A one-dimensional mixture of three Bose gases with contact repulsion

Spinless particles fill an infinite line, with ħ = 1, total density 1 and pair potentials λc δ(x − x′). We bound the ground-state energy per particle, E, at λ = 0.02, 0.1, 0.5 and 10.

Species | Density | Mass | c with A | c with B | c with C
A (boson) | 0.6 | 1 | 4 | 2 | 0
B (boson) | 0.1 | 1 | 2 | 4 | 1
C (boson) | 0.3 | 5 | 0 | 1 | 3

Bounds on E and e(γ) are rounded outwards (lower ones down, upper ones up). Gaps come from the printed numbers.

A Lieb–Liniger gas of density n, inverse mass μ and coupling g has the energy density μn³e(γ)/2, with γ = g/(μn). Here e rises from γ at weak coupling to π²/3, and is enclosed from its integral equation, at the unrounded γ. The lowest state of any symmetry is bosonic, so this is a lower bound for any set of species that share μ and g. Split H into such pieces, where the μ's of those that hold a species add to at most its 1/mass, and the g's of those that hold a pair to at most its λc. The pieces' energies add to a lower bound.

λ | Piece | n | μ | g | γ | e(γ) ≥ | Energy
0.02 | AB | 0.7 | 0.54 | 0.04 | 0.106 | 0.091935 | 0.0085141
0.02 | BC | 0.4 | 0.085 | 0.02 | 0.588 | 0.41890 | 0.0011394
0.02 | A | 0.6 | 0.46 | 0.04 | 0.145 | 0.12287 | 0.0061042
0.02 | B | 0.1 | 0.375 | 0.02 | 0.533 | 0.38625 | 0.0000724
0.02 | C | 0.3 | 0.115 | 0.04 | 1.16 | 0.71480 | 0.0011097
So E ≥ 0.016939.
0.1 | AB | 0.7 | 0.54 | 0.2 | 0.529 | 0.38369 | 0.035534
0.1 | BC | 0.4 | 0.094 | 0.1 | 2.66 | 1.2585 | 0.003786
0.1 | A | 0.6 | 0.46 | 0.2 | 0.725 | 0.49636 | 0.024659
0.1 | B | 0.1 | 0.366 | 0.1 | 2.73 | 1.2792 | 0.000234
0.1 | C | 0.3 | 0.106 | 0.2 | 6.29 | 1.9567 | 0.002800
So E ≥ 0.06701.
0.5 | AB | 0.7 | 0.57 | 1 | 2.51 | 1.2135 | 0.11863
0.5 | BC | 0.4 | 0.17 | 0.5 | 7.35 | 2.0810 | 0.01132
0.5 | A | 0.6 | 0.43 | 1 | 3.88 | 1.5585 | 0.07238
0.5 | B | 0.1 | 0.26 | 0.5 | 19.2 | 2.7050 | 0.00035
0.5 | C | 0.3 | 0.03 | 1 | 111 | 3.1745 | 0.00129
So E ≥ 0.2039.
10 | AB | 0.7 | 1 | 20 | 28.6 | 2.8755 | 0.49315
10 | C | 0.3 | 0.2 | 30 | 500 | 3.2637 | 0.00881
So E ≥ 0.5019. Unused coupling: AA 20, BB 20, BC 10.

From above, a group of species shares one Lieb–Liniger wavefunction, with μ averaged over its particles and g over its pairs. Groups that overlap are independent, and add the mean field λc n n′ for each two of their species. Separate domains divide the line; n is then the density inside one, and its energy is weighted by its share.

λ | Group | Domain (share) | n | μ | g | γ | e(γ) ≤ | Energy
0.02 | A | 1 (1) | 0.6 | 1 | 0.08 | 0.133 | 0.113827 | 0.01229332
0.02 | B | 1 (1) | 0.1 | 1 | 0.08 | 0.800 | 0.537141 | 0.00026857
0.02 | C | 1 (1) | 0.3 | 0.2 | 0.06 | 1.00 | 0.639222 | 0.00172590
Mean field adds 0.00300000, so E ≤ 0.017288.
0.1 | A | 1 (1) | 0.6 | 1 | 0.4 | 0.667 | 0.46407 | 0.050120
0.1 | B | 1 (1) | 0.1 | 1 | 0.4 | 4.00 | 1.5845 | 0.000792
0.1 | C | 1 (1) | 0.3 | 0.2 | 0.3 | 5.00 | 1.7690 | 0.004776
Mean field adds 0.015000, so E ≤ 0.07069.
0.5 | AB | 1 (1) | 0.7 | 1 | 86/49 | 2.51 | 1.214 | 0.20820
0.5 | C | 1 (1) | 0.3 | 0.2 | 1.5 | 25.0 | 2.824 | 0.00762
Mean field adds 0.01500, so E ≤ 0.2309.
10 | A | 1 (0.86) | 30/43 | 1 | 40 | 57.3 | 3.0722 | 0.44862
10 | C | 1 (0.86) | 15/43 | 0.2 | 30 | 430 | 3.2595 | 0.01190
10 | B | 2 (0.14) | 5/7 | 1 | 40 | 56.0 | 3.0673 | 0.07825
So E ≤ 0.5388.

Method | λ = 0.02 | λ = 0.1 | λ = 0.5 | λ = 10
E ≥, pieces of one species (0.03 s per λ) | 0.014286 | 0.05568 | 0.1640 | 0.3453
E ≥, pieces of up to two species (0.04 s) | 0.016939 | 0.06701 | 0.2039 | 0.5019
E ≥, pieces of up to three species (0.05 s) | 0.016939 | 0.06701 | 0.2039 | 0.5019
E ≤, all independent | 0.017288 | 0.07069 | 0.2391 | 1.8454
E ≤, one group | 0.018552 | 0.08170 | 0.3037 | 1.0845
E ≤, all apart | 0.031681 | 0.13059 | 0.4191 | 1.0234
E ≤, best grouping | 0.017288 | 0.07069 | 0.2309 | 0.5388
best gap/upper bound | 2.0% | 5.2% | 12% | 6.8%